Intermediate Hamiltonians for a Coulomb potential with an exponential well

In the continuum in three dimensions, H = −½∇² + V(r) in atomic units, with V(r) = −1/r − 0.5e^(−r). Bound the lowest level E with ℓ = 0 and with ℓ = 1, by splitting off a solvable Coulomb Hamiltonian H₀ and projecting the rest on N functions. Errors, in brackets, are relative to the binding energy.

Bounds are rounded outwards (lower ones down, upper ones up), and the Sturmians' κ and Z in the safe direction. Errors come from the printed numbers.

Write H = H₀ + W with W > 0. By Cauchy–Schwarz, W ≥ Σ|i⟩(B⁻¹)ᵢⱼ⟨j| for any N functions, where Bᵢⱼ = ⟨i|1/W|j⟩. Bazley takes H₀'s lowest eigenstates, so the levels are bounded below by those of an N×N matrix, but capped at the first level of H₀ that is left out. Ritz's upper bound uses ⟨i|W|j⟩ in place of B⁻¹. Integrals and eigenvalues are enclosed in interval arithmetic, and errors are measured from the middle of a validated node count's interval. The tables give that matrix's lowest eigenvalue, the cap, and the resulting bounds.

For ℓ = 0, −0.65876534 < E < −0.65876533, and the next level is between −0.14175 and −0.14174. The base potential −1.26/r leaves W = 0.26/r − 0.5e^(−r). H₀'s levels begin −0.7938, −0.19845 and −0.0882, and its first two reduced radial functions are r e^(−63r/50) and (1 − 63r/100)r e^(−63r/100). In the first, ⟨1/W⟩ ≈ 11.747657, whose inverse 0.0851234 replaces ⟨W⟩ ≈ 0.144139. For N = 2, with normalized functions, B ≈ [[11.74766, −1.528821], [−1.528821, 20.55260]] and B⁻¹ ≈ [[0.0859554, 0.00639386], [0.00639386, 0.0491313]].
N | matrix's lowest | cap | lower | Ritz | lower, next level
1 | −0.7087 | −0.19845 | −0.709 (7.6%) | −0.6496 (1.4%) | −0.199 (40%)
2 | −0.7079 | −0.0882 | −0.708 (7.5%) | −0.6512 (1.1%) | −0.1493 (5.3%)
3 | −0.7077 | −0.0496125 | −0.708 (7.5%) | −0.6515 (1.1%) | −0.1483 (4.6%)
4 | −0.7076 | −0.031752 | −0.708 (7.5%) | −0.6516 (1.1%) | −0.1480 (4.4%)
6 | −0.7076 | −0.0162 | −0.708 (7.5%) | −0.6517 (1.1%) | −0.1479 (4.3%)

Bound Coulomb states are not complete, but the Sturmians Sₙ, which are r e^(−κr) times Laguerre polynomials orthonormal in the weight 1/r, are. With a base −Z/r, they make H₀ + ½κ² diagonal, with entries κ(n + 1) − Z for n = 0, 1, …. Projecting W on Sₙ/r then proves E ≥ −½κ² if that diagonal plus B⁻¹ is positive, and no omitted entry is negative. Any Z ≥ 1.2 keeps W positive, and Z is taken about as large as the omitted entries allow. The Ritz column uses its own κ, at which −½κ² is its result. For N = 1, κ = 1.14862 and Z = 2.2 give the entries −1.05138 and 0.09724, and B⁻¹ ≈ 1.0513814 lifts the first to 1.4×10⁻⁶. For N = 2, κ = 1.147931 and Z = 3.4 give the entries −2.252069, −1.104138 and 0.043793. Then B ≈ [[0.444029106, −0.00180071038], [−0.00180071038, 0.436407842]], and the sum [[0.000073304, 0.0092928], [0.0092928, 1.1873]] has determinant 6.8×10⁻⁷.
N | κ | Z | lower | Sturmian Ritz | time
1 | 1.14862 | 2.2 | −0.65967 (0.14%) | −0.65806 (0.11%) | 60 ms
2 | 1.147931 | 3.4 | −0.65888 (0.017%) | −0.65814 (0.095%) | 0.2 s
3 | 1.147851 | 4.5 | −0.658781 (0.0024%) | −0.65859 (0.027%) | 0.3 s
4 | 1.1478385 | 5.7 | −0.6587667 (0.00021%) | −0.658737 (0.0043%) | 0.5 s
From below, one Sturmian beats the best result with six bound states.

For ℓ = 1, −0.14431547 < E < −0.14431546, and the next level is between −0.060100 and −0.060099. With the base −1.26/r, H₀'s levels begin −0.19845, −0.0882 and −0.0496125, and its first two reduced radial functions are r²e^(−63r/100) and (1 − 21r/100)r²e^(−21r/50). In the first, ⟨1/W⟩ ≈ 19.02641, whose inverse 0.0525585 replaces ⟨W⟩ ≈ 0.0549673. For N = 2, with normalized functions, B ≈ [[19.0264, −3.93615], [−3.93615, 38.9628]] and B⁻¹ ≈ [[0.0536804, 0.00542297], [0.00542297, 0.0262134]].
N | matrix's lowest | cap | lower | Ritz | lower, next level
1 | −0.14589 | −0.0882 | −0.1459 (1.1%) | −0.14348 (0.58%) | −0.0882 (47%)
2 | −0.145123 | −0.0496125 | −0.14513 (0.56%) | −0.14413 (0.13%) | −0.0617 (2.7%)
3 | −0.144953 | −0.031752 | −0.14496 (0.45%) | −0.14420 (0.080%) | −0.06104 (1.6%)
4 | −0.144887 | −0.02205 | −0.14489 (0.40%) | −0.144230 (0.059%) | −0.06086 (1.3%)
6 | −0.144834 | −0.0124031 | −0.14484 (0.36%) | −0.144247 (0.047%) | −0.06073 (1.0%)

With Sturmians, the entries are κ(n + 2) − Z. For N = 1, κ = 0.5378 and Z = 1.61 give the entries −0.5344 and 0.0034, and B⁻¹ ≈ 0.5344057 lifts the first to 5.7×10⁻⁶. For N = 2, κ = 0.537299 and Z = 2.14 give the entries −1.065402, −0.528103 and 0.009196. Then B ≈ [[0.93665051, 0.043513358], [0.043513358, 0.92839707]], and the sum [[0.00456179, −0.0501485], [−0.0501485, 0.551373]] has determinant 3.8×10⁻⁷.
N | κ | Z | lower | Sturmian Ritz | time
1 | 0.5378 | 1.61 | −0.14462 (0.21%) | −0.1427 (1.1%) | 60 ms
2 | 0.537299 | 2.14 | −0.144346 (0.021%) | −0.14408 (0.16%) | 0.2 s
3 | 0.537266 | 2.6 | −0.144328 (0.0087%) | −0.144289 (0.018%) | 0.3 s
4 | 0.5372537 | 3.2 | −0.1443208 (0.0037%) | −0.1443074 (0.0056%) | 0.5 s
6 | 0.5372463 | 4.2 | −0.1443168 (0.00093%) | −0.1443091 (0.0044%) | 0.8 s
From below, one Sturmian beats the best result with six bound states.